Hydrogen at the focus of a hard spheroid

Let r₁ and r₂ be the distances from z = −0.5 and z = 0.5 on the axis. An electron is kept to r₁ + r₂ < 2, with ψ = 0 on the boundary and H = −½∇² − 1/r₂, in atomic units. Enclose E, the lowest level with L_z = 2, in the 3D continuum.

Bounds are rounded outwards (lower ones down, upper ones up), as are the least and greatest ratios before they are added. Gaps come from the printed numbers.

Removing the wall gives E ≥ −1/18. The ball of radius 0.5 about the nucleus fits inside, so a local-energy bound in it gives E ≤ 63.17. The ball of radius 1.5 contains the cavity, so a local-energy bound in it gives E ≥ 6.28481.

With ξ, η = (r₁ ± r₂) and ψ = (x + iy)² f(ξ)g(η), 2r₁r₂(H − ε)ψ/ψ = α(ξ) + β(η), where
  αf = (1 − ξ²)f″ − 6ξf′ − (½εξ² + ξ)f,
  βg = (η² − 1)g″ + 6ηg′ + (½εη² − η)g.
For positive f and g that vanish at the wall, min α + min β ≥ 0 proves E ≥ ε, and max α + max β ≤ 0 proves E ≤ ε, since (H − ε)ψ/ψ then has one sign (Barta). Put ξ = 1 + t in f and η = 1 − 2t in g, with derivatives in t from now on. When a quotient's numerator and denominator are expanded in t^j(1 − t)^(n − j), it is a weighted mean of the ratios of their coefficients.

At ε = 18:
  αf = −(2t + t²)f″ − (6 + 6t)f′ − (10 + 19t + 9t²)f, and a finite α needs f″(1) = −4f′(1),
  f = (1 − t)(7 − 5t − t² + t³) = 7 − 12t + 4t² + 2t³ − t⁴,
  α = (2 − 3t + 6t² + 18t³ − 10t⁴ − 9t⁵)/(7 − 5t − t² + t³),
  with ratios 2/7 ≈ 0.286, 7/30 ≈ 0.233, 14/49 ≈ 0.286, 38/38 ≈ 1.000, 42/14 ≈ 3.000, 4/2 ≈ 2.000.
  βg = −(t − t²)g″ − (3 − 6t)g′ + (8 − 34t + 36t²)g,
  g = 3 + 6t − 4t² − 8t³ + 5t⁴,
  β = (6 + 14t − 64t² − 24t³ + 348t⁴ − 458t⁵ + 180t⁶)/(3 + 6t − 4t² − 8t³ + 5t⁴),
  with ratios 6/3 ≈ 2.000, 50/24 ≈ 2.083, 96/71 ≈ 1.352, −20/96 ≈ −0.208, 122/62 ≈ 1.968, 16/18 ≈ 0.889, 2/2 ≈ 1.000.
Since 0.23 − 0.21 > 0, E ≥ 18.

At ε = 22:
  αf = −(2t + t²)f″ − (6 + 6t)f′ − (12 + 23t + 11t²)f,
  f = (1 − t)(6 − t − 7t² + 5t³ − t⁴) = 6 − 7t − 6t² + 12t³ − 6t⁴ + t⁵,
  α = (−30 + 54t − 55t² + 16t³ + 24t⁴ − 32t⁵ + 11t⁶)/(6 − t − 7t² + 5t³ − t⁴),
  with ratios −30/6 ≈ −5.000, −126/35 ≈ −3.600, −235/78 ≈ −3.013, −264/87 ≈ −3.034, −168/52 ≈ −3.231, −66/16 ≈ −4.125, −12/2 ≈ −6.000.
  βg = −(t − t²)g″ − (3 − 6t)g′ + (10 − 42t + 44t²)g,
  g = 1 + 3t − 6t³ + 3t⁴,
  β = (1 + 6t + 8t² − 144t³ + 390t⁴ − 390t⁵ + 132t⁶)/(1 + 3t − 6t³ + 3t⁴),
  with ratios 1/1 ≈ 1.000, 12/9 ≈ 1.333, 53/30 ≈ 1.767, −32/44 ≈ −0.727, 81/30 ≈ 2.700, 26/9 ≈ 2.889, 3/1 ≈ 3.000.
Since −3.01 + 3.00 < 0, E ≤ 22.

Polynomials fitted to flatten α and β do better, and are checked exactly. Numerical solutions guide the fits and each ε. The ranges are taken at ε ≈ E, and gaps are relative to the rise 19.9 above the free level.
degree | range of α | range of β | lower | upper | relative gap | seconds
2 | 18 | 2.3 | 17 | 39 | 1.1 | 0.1
3 | 3.0 | 1.7 | 18.2 | 27.7 | 0.48 | 0.2
4 | 0.76 | 0.20 | 19.4 | 20.5 | 0.055 | 0.2
6 | 0.010 | 0.0096 | 19.877 | 19.898 | 0.0011 | 0.08
8 | 8.7e-5 | 2.8e-4 | 19.88690 | 19.88729 | 2.0e-5 | 0.1
11 | 1.0e-8 | 1.5e-6 | 19.8870920 | 19.8870936 | 8.0e-8 | 0.1
15 | 4.1e-14 | 1.7e-10 | 19.88709279041 | 19.88709279059 | 9.0e-12 | 0.3
α and β approach the separation constants −1.244 and 1.244 (uncertified).

Varying the wall's ξ:
wall's ξ | lower | upper
1.7 | 31.733070 | 31.733071
2 | 19.887092 | 19.887093
2.4 | 12.348124 | 12.348125
2.8 | 8.428976 | 8.428977